The order of the levels of a one-electron model of Os

In the continuum in three dimensions, H = −½∇² + V(r) in atomic units, with V(r) = −(1 + 75/(1 + 4.2(e^(1.4r) − 1)))/r. The parameters are round model values. A level's label starts with its number of radial nodes plus ℓ + 1. In what order do the bound levels come, as 76 spin-½ particles fill them, and how short a proof does each step have?

Bounds are rounded outwards (lower ones down, upper ones up), and each staircase's heights away from the curve that it bounds, sometimes with an extra margin. Gaps between levels come from the printed numbers.

At a fixed energy ε, w = √r times the radial function obeys w″ = Qw in the variable ln r, with Q = (ℓ + ½)² + 2r²(V − ε). By Sturm's theorem its zeros count the sector's levels below ε, and raising Q can only remove zeros. So a staircase above Q can prove that one level is below ε, and a staircase below Q that the next is above. The table lists consecutive levels from a validated integration, leaving out the deepest, with the running number of states. It then gives the gap to the next level, between the middles of their intervals and relative to the lower one's binding energy, a separating ε, and the fewest steps found for the two staircases, with at most 60 each and round radii.

level | E between | states | gap | ε | steps
4s | −19.86 and −19.85 | 30 | 16% | – | none found
4p | −16.63 and −16.62 | 36 | 36% | −14 | 52 + 18
4d | −10.57 and −10.56 | 46 | 72% | −7 | 18 + 17
5s | −2.982 and −2.981 | 48 | 10% | – | none found
4f | −2.673 and −2.672 | 62 | 27% | – | none found
5p | −1.962 and −1.961 | 68 | 80% | −0.9 | 22 + 21
5d | −0.3958 and −0.3957 | 78 | 36% | – | none found
6s | −0.2523 and −0.2522 | 80 | 48% | – | none found
6p | −0.1305 and −0.1304 | 86 | 39% | – | none found
7s | −0.07968 and −0.07967 | 88 | – | – | –
In this model the 76 particles leave two places free in 5d.

Two of these pairs of staircases are written out below. On a step of height ±k², let a be k times its length in ln r. Then y = w′/w becomes k(y + k tanh a)/(k + y tanh a) for +k², and k(y − k tan a)/(k + y tan a) for −k². A finite first step starts w at y = k, and the last step adds a zero if it's entered with y < −k. A wall is an infinitely high step, which starts w at zero or ends the count. Each row gives the radius where a step ends, its height (proved in interval arithmetic), a, the new y and the zeros so far. The proof itself uses unrounded a and y.

For 4d < −7, Q = 6.25 − 2r + 14r² − 750r/(21e^(1.4r) − 16), and a staircase above Q must give at least two zeros:
r | height | a | y | zeros
0.033 | 6.26 | – | 2.502 | 0
0.051 | 2.07 | 0.6263 | 1.679 | 0
0.065 | 0.35 | 0.1435 | 1.256 | 0
0.08 | −0.78 | 0.1834 | 0.8640 | 0
0.094 | −1.83 | 0.2182 | 0.4941 | 0
0.11 | −2.67 | 0.2568 | 0.06017 | 0
0.13 | −3.51 | 0.3130 | −0.5405 | 0
0.155 | −4.38 | 0.3681 | −1.497 | 0
0.24 | −5.24 | 1.001 | 250.8 | 1
0.39 | −6.84 | 1.270 | 0.7822 | 1
0.46 | −6.09 | 0.4074 | −0.2487 | 1
0.52 | −5.19 | 0.2793 | −0.9313 | 1
0.59 | −3.89 | 0.2491 | −1.629 | 1
0.67 | −2.15 | 0.1864 | −2.410 | 1
0.77 | 0.38 | 0.08575 | −3.542 | 1
0.94 | 5.43 | 0.4649 | −7.438 | 1
1.5 | 27.52 | 2.452 | 5.717 | 2
∞ | wall | – | – | 2

For 5s > −7, Q = 0.25 − 2r + 14r² − 750r/(21e^(1.4r) − 16), and a staircase below Q must give at most four zeros:
r | height | a | y | zeros
0.00095 | 0.1 | – | 0.3162 | 0
0.0023 | −0.1 | 0.2796 | 0.1751 | 0
0.0035 | −0.3 | 0.2300 | 0.04365 | 0
0.0056 | −0.6 | 0.3641 | −0.2462 | 0
0.0086 | −1 | 0.4290 | −0.7929 | 0
0.0145 | −1.8 | 0.7009 | −3.840 | 0
0.036 | −4.3 | 1.886 | 0.3779 | 1
0.047 | −5.3 | 0.6138 | −1.115 | 1
0.061 | −6.5 | 0.6647 | −4.737 | 1
0.12 | −10 | 2.140 | 0.06238 | 2
0.15 | −11.1 | 0.7434 | −2.950 | 2
0.57 | −13.2 | 4.850 | 3.391 | 4
0.71 | −10.3 | 0.7049 | 0.3480 | 4
0.84 | −7.2 | 0.4512 | −0.8958 | 4
1 | −3.7 | 0.3354 | −1.870 | 4
1.25 | 1.4 | 0.2640 | −2.641 | 4
∞ | 10.6 | – | k ≈ 3.256 | 4

For 5p < −0.9, Q = 2.25 − 2r + 1.8r² − 750r/(21e^(1.4r) − 16), and a staircase above Q must give at least four zeros:
r | height | a | y | zeros
0.011 | 2.3 | – | 1.517 | 0
0.018 | 0.7 | 0.4120 | 1.080 | 0
0.0245 | −0.2 | 0.1379 | 0.7622 | 0
0.03 | −1 | 0.2025 | 0.4815 | 0
0.035 | −1.6 | 0.1950 | 0.2155 | 0
0.041 | −2.1 | 0.2293 | −0.1186 | 0
0.049 | −2.7 | 0.2929 | −0.6278 | 0
0.062 | −3.5 | 0.4402 | −1.792 | 0
0.115 | −4.6 | 1.325 | 4.436 | 1
0.145 | −7.9 | 0.6515 | 1.040 | 1
0.17 | −9.1 | 0.4798 | −0.4491 | 1
0.295 | −10 | 1.743 | 9.763 | 2
0.57 | −12.2 | 2.301 | −6.433 | 2
0.94 | −9.3 | 1.526 | 1.619 | 3
1.1 | −7.8 | 0.4390 | 0.2414 | 3
1.25 | −6.3 | 0.3209 | −0.5744 | 3
1.4 | −4.9 | 0.2509 | −1.223 | 3
1.6 | −2.9 | 0.2274 | −1.939 | 3
1.85 | −0.5 | 0.1027 | −2.805 | 3
2.35 | 4.3 | 0.4961 | −4.886 | 3
3.8 | 20 | 2.149 | 8.438 | 4
∞ | wall | – | – | 4

For 5d > −0.9, Q = 6.25 − 2r + 1.8r² − 750r/(21e^(1.4r) − 16), and a staircase below Q must give at most two zeros:
r | height | a | y | zeros
0.033 | 2.05 | – | 1.432 | 0
0.045 | 0.86 | 0.2876 | 1.181 | 0
0.056 | −0.12 | 0.07576 | 0.9173 | 0
0.067 | −0.99 | 0.1784 | 0.6327 | 0
0.077 | −1.71 | 0.1819 | 0.3601 | 0
0.088 | −2.43 | 0.2082 | 0.02938 | 0
0.1 | −3.13 | 0.2262 | −0.3763 | 0
0.115 | −3.91 | 0.2764 | −0.9905 | 0
0.135 | −4.8 | 0.3513 | −2.150 | 0
0.165 | −5.87 | 0.4862 | −6.459 | 0
0.29 | −8.2 | 1.615 | 1.121 | 1
0.72 | −8.72 | 2.685 | 3.160 | 2
0.85 | −7.26 | 0.4472 | 1.195 | 2
0.97 | −6.18 | 0.3283 | 0.2992 | 2
1.1 | −5.08 | 0.2835 | −0.3440 | 2
1.25 | −3.84 | 0.2505 | −0.8852 | 2
1.4 | −2.38 | 0.1748 | −1.288 | 2
1.6 | −0.92 | 0.1281 | −1.707 | 2
1.9 | 1.03 | 0.1744 | −2.159 | 2
2.5 | 3.93 | 0.5440 | −2.557 | 2
∞ | 9.74 | – | k ≈ 3.121 | 2